Stretching zero-point energy of ClF₂⁻

Consider the 2 bonds of ClF₂⁻, leaving out all other motion: 1 and 2 are Cl–F (1.887 Å, a = 1.57 Å⁻¹). With Δrᵢ a bond's extension and aᵢ its Morse parameter, let xᵢ = aᵢΔrᵢ ∈ ℝ, pᵢ = −i∂/∂xᵢ and yᵢ = 1 − exp(−xᵢ). Wilson's kinetic matrix and B3LYP/def2-TZVPPD force constants, rounded and without couplings under 0.4%, give symmetric matrices g and f. In cm⁻¹, H = p·gp + y·fy, with

p·gp = 3.38(p₁² + p₂²) − 2.4p₁p₂,
y·fy = 16200(y₁² + y₂²) + 10000y₁y₂.

Bound its lowest eigenvalue E. All claims are about this model, not about experiment.

Bounds, including any figure marked "at least" or "at most", are rounded outwards (lower ones down, upper ones up); within lower bounds, ε and d·η/2 are rounded up, and the bonds' energies down, while the full N is shrunk slightly. The percentages below come from the printed numbers.

Uncoupled, each bond would be a Morse oscillator with energy √(gᵢᵢfᵢᵢ) − gᵢᵢ/4, in all 2·233.155 = 466.310. Since |2gᵢⱼpᵢpⱼ| ≤ ε(gᵢᵢpᵢ² + gⱼⱼpⱼ²) for ε = |gᵢⱼ|/√(gᵢᵢgⱼⱼ), and likewise for f, paying for the cross terms leaves the shares (0.644, 0.644) of the gᵢᵢ and (0.691, 0.691) of the fᵢᵢ. So E ≥ 2·155.55 = 311.1, and with one quantum in bond 1 the next level is at least 618.94.

Completing a square with any vector field F(x) gives p·gp ≥ div F − F·g⁻¹F. Take F = N(y − η) for a matrix N with diagonal d, so that div F = Σdᵢ(1 − yᵢ), and put η = f⁻¹d/2. What remains is a quadratic form, and

E ≥ tr N − d·η/2 whenever f − Nᵀg⁻¹N ⪰ 0.

For N = diag(214.9, 214.9) that matrix has the pivots 566, 30.8, and E ≥ 429.8 − 1.09. The choice N = √(gf) makes the matrix vanish. Its trace is half the sum of the harmonic frequencies 430.0, 453.0, which before their rounding is at least 441.465. It has d = (220.73, 220.73) and η = (0.00521, 0.00521), whose unrounded values give d·η/2 ≤ 1.150. A rounded version that passes the test exactly is N = [220.72, −5.75; −5.75, 220.72], which gives 440.29.

From above, take the product of exp(−bᵢ(1 − mᵢ)xᵢ + bᵢyᵢ), with b = (69.23, 69.23) and means ⟨y⟩ = m = (0.00552, 0.00552). Its energy is 232.71 (kinetic) + 232.71 (variances) + 1.29 (m·fm). Ritz's method multiplies it by polynomials in y. Each distance below is to the best opposite bound, 440.3988 or 440.4075, relative to the anharmonic correction 1.150.

method | bound | distance | time
N diagonal | ≥ 428.71 | 1020% | 10 ms
N full (4 entries) | ≥ 440.315 | 8.0% | 2 ms
degree 0 (1 function) | ≤ 466.8 | 2300% | 10 ms
degree 2 (6 functions) | ≤ 442.0 | 139% | 10 ms
degree 4 (15 functions) | ≤ 440.51 | 9.7% | 10 ms
degree 6 (28 functions) | ≤ 440.414 | 1.3% | 20 ms
degree 8 (45 functions) | ≤ 440.4075 | 0.76% | 10 ms

Temple's inequality, with the variance 1.540 at degree 8 and the next level's bound 618.94, gives E ≥ 440.3988. That beats the full N. So 440.3988 ≤ E ≤ 440.4075 for ClF₂⁻, and the uncoupled value is too high by at least 25.

Relative to the diagonal, bonds 1 and 2 are coupled by −0.355 in g and 0.309 in f, and their y's have correlation −0.331 in the Ritz state. Ignoring it costs at most 12 from below (N diagonal) and at most 27 from above (a product).

Gaps and ratios use the printed bounds unless stated. Intermediate decimals and uncertified values are each rounded from full precision. The final lower bound is from Temple's inequality. The rounded N that is printed proves less.